The best order of 8 unequal ions in a linear harmonic trap

8 classical particles move on the x axis: 5 of kind A (charge q = 1, trap energy x²), 2 of kind B (charge q = 3, trap energy 0.5x²) and 1 of kind C (charge q = 3, trap energy 1.5x²). A pair at distance r adds qq′/r. Find the order in the ground state, and enclose its energy E₀.

Bounds, including the cost of other orders, are rounded outwards (lower ones down, upper ones up), and the closest rival's energy down and its slack up. Percentages come from the printed bounds.

Clusters first. Write each trap energy as kx²/2. The k total 15, so Lagrange's identity bounds the trap energy below by Σ_pairs kk′r²/30, and each pair can be minimized alone.
pair | number | energy | best r | minimum
AA | 10 | (2/15)r² + 1/r | 1.554 | 0.9655
AB | 10 | (1/15)r² + 3/r | 2.823 | 1.5940
AC | 5 | (1/5)r² + 3/r | 1.957 | 2.2989
BB | 1 | (1/30)r² + 9/r | 5.13 | 2.6316
BC | 2 | (1/10)r² + 9/r | 3.557 | 3.7954
So E₀ ≥ 47.31. The sum of a triple's three such pair energies has the minimum (certified as below) AAA 3.232 (×10), AAB 4.349 (×20), AAC 6.021 (×10), BAB 5.833 (×5), BAC 7.846 (×10), BCB 10.444 (×1). Each pair lies in 6 triples, and dividing the total by 6 gives E₀ ≥ 49.59. The 70 clusters of 4, divided by 15, give 51.47. The 56 clusters of 5, divided by 20, give 53.12.

In a fixed order each pair energy is convex in x′ − x, so it lies above its tangent at trial positions, a constant force qq′/r². The particles then decouple. With G the net force on one from the others, minimizing kx²/2 − Gx gives E ≥ E_trial − Σ (kx − G)²/(2k) for that whole order. Take BAAAAACB at −3.23, −1.62, −1.01, −0.46, 0.06, 0.6, 1.52, 3.52. For each later particle, a row gives the distance, the pair energy and the force on that particle.
B₁ | 1.61, 1.86335, 1.1574 | 2.22, 1.35135, 0.6087 | 2.77, 1.08303, 0.391 | 3.29, 0.91185, 0.2772 | 3.83, 0.78329, 0.2045 | 4.75, 1.89474, 0.3989 | 6.75, 1.33333, 0.1975
A₂ | 0.61, 1.63934, 2.6874 | 1.16, 0.86207, 0.7432 | 1.68, 0.59524, 0.3543 | 2.22, 0.45045, 0.2029 | 3.14, 0.95541, 0.3043 | 5.14, 0.58366, 0.1136
A₃ | 0.55, 1.81818, 3.3058 | 1.07, 0.93458, 0.8734 | 1.61, 0.62112, 0.3858 | 2.53, 1.18577, 0.4687 | 4.53, 0.66225, 0.1462
A₄ | 0.52, 1.92308, 3.6982 | 1.06, 0.9434, 0.89 | 1.98, 1.51515, 0.7652 | 3.98, 0.75377, 0.1894
A₅ | 0.54, 1.85185, 3.4294 | 1.46, 2.05479, 1.4074 | 3.46, 0.86705, 0.2506
A₆ | 0.92, 3.26087, 3.5444 | 2.92, 1.0274, 0.3518
C₇ | 2, 4.5, 2.25
particle | G | kx | slack
B₁ | −3.2352 | −3.23 | 1.4×10⁻⁵
A₂ | −3.2483 | −3.24 | 1.7×10⁻⁵
A₃ | −1.8838 | −2.02 | 0.0046
A₄ | −1.1028 | −0.92 | 0.0084
A₅ | 0.1157 | 0.12 | 4.6×10⁻⁶
A₆ | 1.2164 | 1.2 | 6.7×10⁻⁵
C₇ | 4.6389 | 4.56 | 0.0010
B₈ | 3.4991 | 3.52 | 0.00022
The rows' pair energies sum to 9.22094 + 5.08617 + 5.2219 + 5.1354 + 4.77369 + 4.28827 + 4.5, and the trap adds 19.09695. The minimum for BAAAAACB is therefore in [57.308, 57.324].

trial for BAAAAACB | lower | upper | gap/E₀
equal spacing 1 from −3.6, matched to the equilibrium | −1 | 69 | 122%
equilibrium rounded to 0.1 | 55.7 | 57.5 | 3.1%
equilibrium rounded to 0.01 | 57.308 | 57.324 | 0.028%
equilibrium rounded to 0.001 | 57.32234 | 57.32246 | 0.00021%
Measured from the final upper bound, the cluster bounds leave 17%, 13%, 10% and 7.3%.

The closest rival, BAAAACAB, taken at −3.27, −1.65, −1.04, −0.49, 0.04, 0.87, 1.76, 3.42, has the unbalanced forces 0.017, −0.013, 0.107, −0.159, 0.006, 0.015, 0.046, −0.02, so it can't go below its energy less its slack, 58.380 − 0.011 = 58.369. Certifying all 84 orders (up to reflection) at their equilibria, in interval arithmetic, took 0.2 s. The table has the lowest 14 and the highest two.
rank | order | spacings | E, at least
1 | BAAAAACB | 1.61, 0.61, 0.54, 0.52, 0.54, 0.92, 1.99 | 57.32245
2 | BAAAACAB | 1.62, 0.61, 0.54, 0.53, 0.83, 0.89, 1.65 | 58.37
3 | BAAACAAB | 1.62, 0.61, 0.55, 0.80, 0.82, 0.62, 1.63 | 58.87
4 | BBAAAAAC | 1.80, 1.15, 0.57, 0.53, 0.52, 0.56, 1.01 | 60.50
5 | ACAAAABB | 0.91, 0.87, 0.53, 0.53, 0.57, 1.15, 1.80 | 62.33
6 | ABAAAACB | 0.81, 0.99, 0.55, 0.52, 0.54, 0.92, 1.99 | 63.29
7 | AACAAABB | 0.64, 0.81, 0.81, 0.54, 0.57, 1.16, 1.79 | 63.40
8 | AAAAACBB | 0.64, 0.55, 0.52, 0.52, 0.84, 1.53, 1.78 | 63.62
9 | AAACAABB | 0.64, 0.56, 0.78, 0.81, 0.58, 1.17, 1.79 | 63.93
10 | AAAACABB | 0.64, 0.55, 0.53, 0.79, 0.86, 1.19, 1.79 | 64.00
11 | BAAAAABC | 1.61, 0.60, 0.53, 0.51, 0.53, 0.90, 1.24 | 64.07
12 | BABAAAAC | 1.60, 0.82, 0.88, 0.53, 0.52, 0.55, 1.01 | 64.10
13 | ABAAACAB | 0.81, 1.00, 0.55, 0.53, 0.83, 0.88, 1.65 | 64.43
14 | ABCAAAAB | 0.79, 1.34, 0.82, 0.53, 0.54, 0.61, 1.62 | 64.89
83 | AAABBACA | 0.59, 0.51, 0.69, 1.08, 0.75, 0.84, 0.85 | 80.89
84 | AAABBCAA | 0.59, 0.51, 0.69, 1.08, 1.06, 0.75, 0.60 | 82.52
The first equilibrium's energy is at most 57.32246. So 57.32245 ≤ E₀ ≤ 57.32246, and the ground state is BAAAAACB. Any inequivalent order costs at least 1.0 more, about 1.7% of E₀.